An off-centre donor in a parabolic well

The confinement has ω_z = 0.1. In effective atomic units and without spin, H = ½p² + 0.005(z − 4)² − 1/r. Enclose E, the second level with L_z = m = 2, in the 3D continuum.

Bounds, including intermediate ones, are rounded outwards (lower ones down, upper ones up). Gaps and percentages come from the printed numbers.

Expanded, H = H₀ − 1/r with H₀ = ½p² + 0.005z² − 0.04z + 0.08. Its spectrum in the sector starts at E₀ = 0.5·0.1 = 0.05.

Dropping the harmonic terms leaves the Coulomb level n = 4, so E ≥ −1/32. Giving 0.385p² to the attraction puts its level n = 4 at −0.03125/0.77. Then H₀ − 0.385p² starts at 0.05·√0.23 ≥ 0.02397. Together, E ≥ −0.01662.

To prove E ≥ ε, show that H − ε has at most one negative eigenvalue. For a share t of the kinetic energy, write H − ε = [t(p² + λ²)/2 − 1/r] + W. The bracket is diagonal in the Sturmians, which are Coulomb functions with the common exponent λ and ⟨1/r⟩ = 1. Its entries are tλn − 1, with n = radial nodes + ℓ + 1, so only the first few are negative. If W ≥ 0, then W ≥ WP(PWP)⁻¹PW for any projector P (Aronszajn), and with P on a few Sturmians that leaves a finite matrix.

Now P takes all Sturmians with n ≤ N. The upper bound is Rayleigh–Ritz's in the same shells, with its own λ, and both are checked in interval arithmetic.
N | functions | λ | t | lower | upper | gap/binding | seconds, given λ
4 | 3 | 0.3 | 0.79 | −0.013 | 0.14 | 4.6 | 0.01
5 | 6 | 0.35 | 0.62 | −0.008 | 0.084 | 2.7 | 0.02
7 | 15 | 0.35 | 0.51 | 0.003 | 0.047 | 1.3 | 0.01
9 | 28 | 0.4 | 0.39 | 0.0078 | 0.031 | 0.69 | 0.02
12 | 55 | 0.4 | 0.36 | 0.0111 | 0.0218 | 0.32 | 0.02
16 | 105 | 0.4 | 0.34 | 0.0134 | 0.0181 | 0.14 | 0.03
22 | 210 | 0.6 | 0.167 | 0.0154 | 0.01674 | 0.040 | 0.1
30 | 406 | 0.8 | 0.097 | 0.01639 | 0.016518 | 0.0038 | 0.3
38 | 666 | 1 | 0.063 | 0.0164938 | 0.0165039 | 3.0e-4 | 0.9
The binding energy obeys 0.0334961 ≤ E₀ − E ≤ 0.0335062, and relative gaps use its lower end. The earlier lower bounds fall short of the best upper one by 143% (free atom) and 98.9% (shared kinetic energy).

Keeping only the lowest angular momenta, at N = 22 and the same λ, with t searched afresh:
max ℓ | its weight in ψ at N = 38 (uncertified) | lower | upper
2 | 0.4556 | −0.025 | 0.17
3 | 0.1251 | −0.019 | 0.075
4 | 0.1163 | −0.006 | 0.073
5 | 0.1062 | −0.002 | 0.045
6 | 0.0268 | 0.003 | 0.044

The best Ritz function's moments (uncertified) are ⟨1/r⟩ ≈ 0.0616, ⟨x² + y²⟩ ≈ 458, ⟨z²⟩ ≈ 19.7 and ⟨z⟩ ≈ 3.83.

Other levels, bounded the same way:
sector | level | lower | upper | level − E ≥ | ≤
m = 0 | 1 | −0.418371 | −0.418362 | −0.434875 | −0.434855
m = 1 | 1 | −0.065343 | −0.065342 | −0.081847 | −0.081835
m = 2 | 1 | −0.009509 | −0.009508 | −0.026013 | −0.026001

Varying the offset, which leaves E₀ the same:
offset | binding at least | at most
0.4 | 0.037621 | 0.037660
2.4 | 0.035990 | 0.036049
4 | 0.033496 | 0.033507
5.2 | 0.03140 | 0.03164